Casimir inequalities for a spin-(5/2, 5/2, ½) Heisenberg strip with three sites, two triangles and two squares per cell

Each cell n ∈ ℤ has spins aₙ, bₙ and cₙ of lengths 5/2, 5/2 and ½ (ħ = 1), and

H = Σₙ [aₙ·bₙ + aₙ·cₙ + cₙ·bₙ₊₁ + aₙ·aₙ₊₁ + bₙ·bₙ₊₁ + bₙ·aₙ₊₁].

Bound the ground-state energy per cell, e, in exact rationals by adding angular momenta.

Bounds are rounded outwards (lower ones down, upper ones up), but a fraction's decimal after ≈ is rounded to the nearest. The gap and percentages come from the printed bounds, and the one after “at most” is rounded up.

Averaged over n, let x = ⟨aₙ·bₙ⟩, y = ⟨aₙ·cₙ + cₙ·bₙ₊₁⟩/2, z = ⟨aₙ·aₙ₊₁ + bₙ·bₙ₊₁⟩/2 and u = ⟨bₙ·aₙ₊₁⟩, so that e = x + 2y + 2z + u. A block here is two groups of spins, with one coupling inside each and one between them. The pairs in a group of total length A add up to [A(A + 1) − Σs(s + 1)]/2, and groups of lengths A ≥ B have a scalar product in [−B(A + 1), AB]. A block's lowest level, averaged over its images under the lattice's symmetries, is a linear inequality on the means, and a linear program combines these.

Single bonds give x ≥ −35/4, y ≥ −7/4, z ≥ −35/4 and u ≥ −35/4, so e ≥ −35/4 − 7/2 − 35/2 − 35/4 = −77/2 = −38.5.

Blocks of three spins:
- With a₁ + a₂ of length 0, 1, 2, 3, 4 or 5, 4 b₁·(a₁ + a₂) + 7 a₁·a₂ is at least −245/4, −273/4, −273/4, −237/4, −165/4 or −65/4, so 4x + 7z + 4u ≥ −273/4 (the last optimum had −525/4).
- c₁·(a₁ + b₂) ≥ −½×(5 + 1), so y ≥ −3/2 (was −7/4).
- a₂·(a₁ + a₃) ≥ −5/2×(5 + 1), so z ≥ −15/2 (was −35/4).
Then e = (1/4)(4x + 7z + 4u) + 2y + (1/4)z ≥ −273/16 − 3 − 15/8 = −351/16 = −21.9375. An optimal point is x = −75/16, y = −3/2, z = −15/2, u = 3/4.

Blocks of four spins:
- a₂·(a₁ + c₂ + a₃) ≥ −5/2×(11/2 + 1), so y + 2z ≥ −65/4 (was −33/2).
Then e = (1/4)(4x + 7z + 4u) + (15/8)y + (1/8)(y + 2z) ≥ −273/16 − 45/16 − 65/32 = −701/32 ≈ −21.9063. An optimal point is x = −73/32, y = −3/2, z = −59/8, u = −15/8. Such blocks of five or six gain nothing in x, y, z and u alone.

Bring in the uncoupled p = ⟨aₙ·bₙ₊₁⟩ and q = ⟨aₙ·aₙ₊₂ + bₙ·bₙ₊₂⟩/2, which must cancel in the end:
- With b₁ + a₂ of length 0, 1, 2, 3, 4 or 5, 2 (a₁ + b₂)·(b₁ + a₂) + 3 b₁·a₂ is at least −105/4, −141/4, −165/4, −177/4, −177/4 or −165/4, so 4x + 4z + 3u ≥ −177/4.
- With a₂ + b₂ of length 0, 1, 2, 3, 4 or 5, 2 (b₁ + a₃)·(a₂ + b₂) + 3 a₂·b₂ is at least −105/4, −141/4, −165/4, −177/4, −177/4 or −165/4, so 3x + 4z + 4u ≥ −177/4.
- Of the 36 choices of length for a₁ + b₂ and b₁ + a₂, 10 (a₁ + b₂)·(b₁ + a₂) + 6 a₁·b₂ + 15 b₁·a₂ is least at (0, 0), (4, 3), (5, 3) and (5, 4), the first giving 0 − 105/2 − 525/4 = −735/4, so 20x + 20z + 15u + 6p ≥ −735/4.
- With a₁ + a₃ of length 0, 1, 2, 3, 4 or 5, 2 a₂·(a₁ + a₃) + a₁·a₃ is at least −35/4, −59/4, −79/4, −91/4, −95/4 or −95/4, so 4z + q ≥ −95/4.
- With b₂ + a₃ of length 0, 1, 2, 3, 4 or 5, −6 a₁·(b₂ + a₃) + 5 b₂·a₃ is at least −175/4, −215/4, −235/4, −235/4, −215/4 or −175/4, so 5u − 6p − 6q ≥ −235/4.
Then e = (1/37)(4x + 4z + 3u) + (1/37)(3x + 4z + 4u) + (3/74)(20x + 20z + 15u + 6p) + 2y + (9/37)(4z + q) + (3/74)(5u − 6p − 6q) ≥ −177/148 − 177/148 − 2205/296 − 3 − 855/148 − 705/296 = −21. An optimal point is x = −11/4, y = −3/2, z = −25/4, u = −11/4, p = 25/4, q = 5/4.

Bring in the uncoupled r = ⟨bₙ·aₙ₊₂⟩, which must cancel in the end:
- Of the 36 choices of length for a₁ + a₃ and b₁ + b₂, −3 (a₁ + a₃)·(b₁ + b₂) + a₁·a₃ + 5 b₁·b₂ is least at (0, 0), (5, 2) and (5, 3), the first giving 0 − 35/4 − 175/4 = −105/2, so −3x + 5z − 3u − 3p + q − 3r ≥ −105/2.
- Of the 11 choices of length for a₁ + b₁ + b₂ + a₃, 12 a₂·(a₁ + b₁ + b₂ + a₃) + 5 (a₁·b₁ + a₁·b₂ + a₁·a₃ + b₁·b₂ + b₁·a₃ + b₂·a₃) is least at 5 and 6, the first giving −180 − 25/2 = −385/2, so 17x + 29z + 17u + 5p + 5q + 5r ≥ −385/2.
- With a₁ + b₁ of length 0, 1, 2, 3, 4 or 5, −8 a₃·(a₁ + b₁) + 5 a₁·b₁ is at least −175/4, −235/4, −275/4, −295/4, −295/4 or −275/4, so 5x − 8q − 8r ≥ −295/4.
- With b₂ + a₃ of length 0, 1, 2, 3, 4 or 5, −8 a₁·(b₂ + a₃) + 5 b₂·a₃ is at least −175/4, −235/4, −275/4, −295/4, −295/4 or −275/4, so 5u − 8p − 8q ≥ −295/4.
Then e = (5/128)(−3x + 5z − 3u − 3p + q − 3r) + (53/896)(17x + 29z + 17u + 5p + 5q + 5r) + (5/224)(5x − 8q − 8r) + 2y + (5/224)(4z + q) + (5/224)(5u − 8p − 8q) ≥ −525/256 − 2915/256 − 1475/896 − 3 − 475/896 − 1475/896 = −18153/896 ≈ −20.2600. An optimal point is x = −607/224, y = −3/2, z = −11485/1792, u = −97/56, p = 25/4, q = 845/448, r = 10105/1792.

All two-group blocks of up to six among seven consecutive spins (ordered a₁, b₁, c₁, a₂, …), with 12 unknowns, give e ≥ −19.8757 from 12 inequalities, a separate certificate that is not printed. The uncoupled p, q and r were picked with hindsight, by trying subsets of the means in this program's certificate.

From above, take products of blocks in which two groups at full length are coupled to their least total spin. The projection theorem gives the moments, and a bond between blocks has their product. Periods of 1, 2 and 3 cells were searched.
- Single spins, repeated every two cells: point a₁, b₂, c₂ up and b₁, c₁, a₂ down. Then x = −25/4, y = −5/4, z = −25/4 and u = 25/4, so e ≤ −15.
- Pairs: nothing lower was found.
- Up to four spins, repeated every two cells: couple a₁ + b₂ + c₂ (spin 11/2) with a₂ to total spin 3, pointing up, so that, for example, ⟨a₁·a₂⟩ = −325/44, ⟨a₂·c₂⟩ = −65/44, ⟨aᶻ₁⟩ = 195/88, ⟨cᶻ₂⟩ = 39/88 and ⟨aᶻ₂⟩ = −15/8; point b₁, c₁ down. Then x = (−975/176 − 325/44)/2 = −2275/352, y = (−3×195/176 − 65/44)/4 = −845/704, z = (−325/44 − 2925/704 − 2×975/176)/4 = −15925/2816 and u = (75/16 + 38025/7744)/2 = 74325/15488, so e ≤ −119065/7744 ≈ −15.3751.

Numerically, locally translation-invariant density matrices on 7 spins certify e ≥ −20.402 (5 s for the best cluster tried), and a matrix-product state of bond dimension 32 certifies e ≤ −18.084 (4 s). The gap between the rational bounds −19.8757 (from all two-group blocks) and −119065/7744 is 4.50, about 25% of |e| ≈ 18.084. By the numerical bounds, the rational lower bound's own error is at most 40% of that gap.

The matrix-product state has x = −2.975, y = −1.353, z = −5.725, u = −0.953, p = 4.836, q = 2.459 and r = 3.457 (uncertified). Its excess over −18153/896, which includes its own error, is the sum of each inequality's slack times its multiplier:

inequality | slack | multiplier | product
−3x + 5z − 3u − 3p + q − 3r ≥ −105/2 | 13.239 | 5/128 | 0.517
17x + 29z + 17u + 5p + 5q + 5r ≥ −385/2 | 13.459 | 53/896 | 0.796
5x − 8q − 8r ≥ −295/4 | 11.547 | 5/224 | 0.258
y ≥ −3/2 | 0.147 | 2 | 0.294
4z + q ≥ −95/4 | 3.309 | 5/224 | 0.074
5u − 8p − 8q ≥ −295/4 | 10.625 | 5/224 | 0.237

These products, from the rounded means, add up to 2.176.